Forces and potentials from energy bounds for ¹Σg⁺, ³Σu⁺ and ¹Σu⁺ in He₄⁶⁺ (line with spacings R, 2R and R, R = 1.25 bohr)

Two electrons move in the continuum around fixed nuclei: He(1), He(2), He(3) and He(4) lie on a line in that order, with spacings R, 2R and R, where R = 1.25. In atomic units Ĥ = h₁ + h₂ + 1/r₁₂, with h = −∇²/2 − 2/r_He(1) − 2/r_He(2) − 2/r_He(3) − 2/r_He(4). Energies omit the nuclear repulsion, 2·4/1.25 + 4/2.5 + 2·4/3.75 + 4/5 ≈ 10.933. The point group is D∞h, of whose rotations about the z axis only multiples of 45° are used to sort the states. In each of the sectors ¹Σg⁺ (totally symmetric), ³Σu⁺ (transforming like z) and ¹Σu⁺, the levels are E₀ ≤ E₁ ≤ …, with each multiplet counted once. What does an enclosure of E₀ prove about the exact state?

Bounds are rounded outwards (lower ones and ρ down, upper ones up), and the factor 2λ + 2c − s is rounded up. Relative widths come from the printed numbers.

Certified lower bounds on the levels of h include −5.152 (1σg), −5.103 (1σu), −3.999 (2σg) and −3.836 (2σu). Their sums bound the levels of Ĥ, as the repulsion is positive. Bazley's projection, 1/r₁₂ ≥ (Q r₁₂ Q)⁻¹ with Q spanned by the pairs of 18 orbitals, restores part of it:

sector | some low configurations without repulsion | Bazley's E₀ ≥ | Bazley's E₁ ≥
¹Σg⁺ | (1σg)² −10.304, (1σu)² −10.206, 1σg 2σg −9.151 | −9.953 | −9.271
³Σu⁺ | 1σg 1σu −10.255, 1σu 2σg −9.102, 1σg 2σu −8.988 | −9.950 | −8.743
¹Σu⁺ | 1σg 1σu −10.255, 1σu 2σg −9.102, 1σg 2σu −8.988 | −9.278 | −8.762

A normalized ψ of K correlated Gaussians has λ = ⟨Ĥ⟩ and r = (Ĥ − λ)ψ. Even with half its kinetic energy, h is certified to stay above −8.9. So with T the electrons' kinetic energy and any s > 0, Ĥ + c ≥ (T + s)/2 for c = 17.8 + s/2. Given ρ ≤ E₁ and μ ≥ ⟨r|(Ĥ + c)⁻¹|r⟩, the weighted Temple inequality bounds λ − E₀ by ε = μ(ρ + c)/(ρ − λ). Where Bazley's bound on E₀ is closer, ε is the distance to that. The part χ of ψ orthogonal to the exact state lies above ρ and has ⟨χ|Ĥ − E₀|χ⟩ ≤ ε, so ‖χ‖² ≤ b = ε/(ρ − λ) and ⟨χ|T|χ⟩ ≤ τ = 2ε + (2λ + 2c − s)b. By hydrogen's inequality ⟨χ|1/r|χ⟩ ≤ ‖χ‖‖∇χ‖, its 1/r₁₂ is at most √(bτ), and its Σ1/r over both electrons twice that. For an operator A ≥ 0, √⟨A⟩ obeys the triangle inequality, so the exact mean lies between the two values (√⟨ψ|A|ψ⟩ ± √⟨χ|A|χ⟩)², once the larger is divided by 1 − b. Each step is rounded outwards, with μ covering the rounding of λ, and each ± has one more unit in its last digit for the rounding of the root before it.

¹Σg⁺ has ρ = −9.271, s = 5 and c = 20.3. Some smaller bases give:

K | λ | μ | ε | b | τ | √(T in ψ) ± √τ | exact T
32 | −9.9475 | 0.00263 | 0.0055 | 0.00814 | 0.139 | 2.045 ± 0.374 | [2.7, 5.9]
64 | −9.94859 | 0.000325 | 0.00441 | 0.00651 | 0.112 | 2.045 ± 0.336 | [2.9, 5.8]
128 | −9.948721 | 2.36×10⁻⁵ | 0.000385 | 0.000569 | 0.00971 | 2.0449 ± 0.0987 | [3.78, 4.60]

At K = 256 (43 s), λ = −9.9487300 and μ = 2.04×10⁻⁶. Rounding up, ε = 0.0000332, b = 0.0000332/0.6777300 = 4.90×10⁻⁵, τ = 2·0.0000332 + 15.71·4.90×10⁻⁵ = 0.000837 and √(bτ) = 0.000203.

A | mean in ψ | its root ± √(bound in χ) | exact mean | relative width
T | 4.18169 | 2.0449 ± 0.0291 | [4.06, 4.31] | 6.0%
1/r₁₂ | 0.30387 | 0.5512 ± 0.0144 | [0.288, 0.320] | 11%
Σ1/r_He(1) | 1.57890 | 1.2565 ± 0.0203 | [1.52, 1.64] | 7.6%
Σ1/r_He(2) | 2.02967 | 1.4247 ± 0.0203 | [1.97, 2.09] | 5.9%

³Σu⁺ has ρ = −8.743, s = 5 and c = 20.3. Some smaller bases give:

K | λ | μ | ε | b | τ | √(T in ψ) ± √τ | exact T
32 | −9.9455 | 0.00184 | 0.0045 | 0.00375 | 0.0680 | 2.049 ± 0.262 | [3.1, 5.4]
64 | −9.94623 | 0.000188 | 0.00181 | 0.00151 | 0.0274 | 2.049 ± 0.167 | [3.5, 5.0]
128 | −9.946306 | 1.39×10⁻⁵ | 0.000134 | 0.000112 | 0.00203 | 2.0493 ± 0.0452 | [4.01, 4.39]

At K = 256 (38 s), λ = −9.9463107 and μ = 1.63×10⁻⁶. Rounding up, ε = 0.0000157, b = 0.0000157/1.2033107 = 1.31×10⁻⁵, τ = 2·0.0000157 + 15.71·1.31×10⁻⁵ = 0.000238 and √(bτ) = 5.59×10⁻⁵.

A | mean in ψ | its root ± √(bound in χ) | exact mean | relative width
T | 4.19944 | 2.0493 ± 0.0156 | [4.13, 4.27] | 3.3%
1/r₁₂ | 0.300762 | 0.54842 ± 0.00749 | [0.292, 0.310] | 6.0%
Σ1/r_He(1) | 1.58329 | 1.2583 ± 0.0107 | [1.556, 1.611] | 3.5%
Σ1/r_He(2) | 2.02834 | 1.4242 ± 0.0107 | [1.997, 2.059] | 3.1%

¹Σu⁺ has ρ = −8.762, s = 5 and c = 20.3. Some smaller bases give:

K | λ | μ | ε | b | τ | √(T in ψ) ± √τ | exact T
64 | −9.1814 | 0.000792 | 0.0218 | 0.0520 | 0.941 | 1.933 ± 0.972 | [0.9, 9.0]
128 | −9.18174 | 7.18×10⁻⁵ | 0.00198 | 0.00472 | 0.0854 | 1.933 ± 0.294 | [2.6, 5.0]

At K = 256 (41 s), λ = −9.181774 and μ = 7.24×10⁻⁶. Rounding up, ε = 0.000200, b = 0.000200/0.419774 = 0.000477, τ = 2·0.000200 + 17.24·0.000477 = 0.00863 and √(bτ) = 0.00203.

A | mean in ψ | its root ± √(bound in χ) | exact mean | relative width
T | 3.73799 | 1.9334 ± 0.0930 | [3.38, 4.11] | 20%
1/r₁₂ | 0.95399 | 0.9767 ± 0.0452 | [0.86, 1.05] | 20%
Σ1/r_He(1) | 1.54176 | 1.2417 ± 0.0639 | [1.38, 1.71] | 21%
Σ1/r_He(2) | 1.92668 | 1.3880 ± 0.0639 | [1.75, 2.11] | 19%

The total energy E is E₀ ∈ [λ − ε, λ] plus the centres' own [10.9333, 10.9334]. The virial theorem gives the force on a uniform stretch, −R dE/dR = E + ⟨T⟩:

state | E | E + ⟨T⟩ | dE/dR | the frame tends to
¹Σg⁺ | [0.9845, 0.9847] | [5.0445, 5.2947] | [−4.24, −4.03] | expand
³Σu⁺ | [0.9869, 0.9871] | [5.1169, 5.2571] | [−4.21, −4.09] | expand
¹Σu⁺ | [1.7513, 1.7517] | [5.1313, 5.8617] | [−4.69, −4.10] | expand

The exact means are ordered (with chains of overlapping ones in braces) as follows.
T: {¹Σu⁺, ¹Σg⁺, ³Σu⁺}, where ¹Σu⁺ lies below ³Σu⁺
1/r₁₂: {¹Σg⁺, ³Σu⁺} < ¹Σu⁺
Σ1/r_He(1): {¹Σu⁺, ¹Σg⁺, ³Σu⁺}
Σ1/r_He(2): {¹Σu⁺, ¹Σg⁺, ³Σu⁺}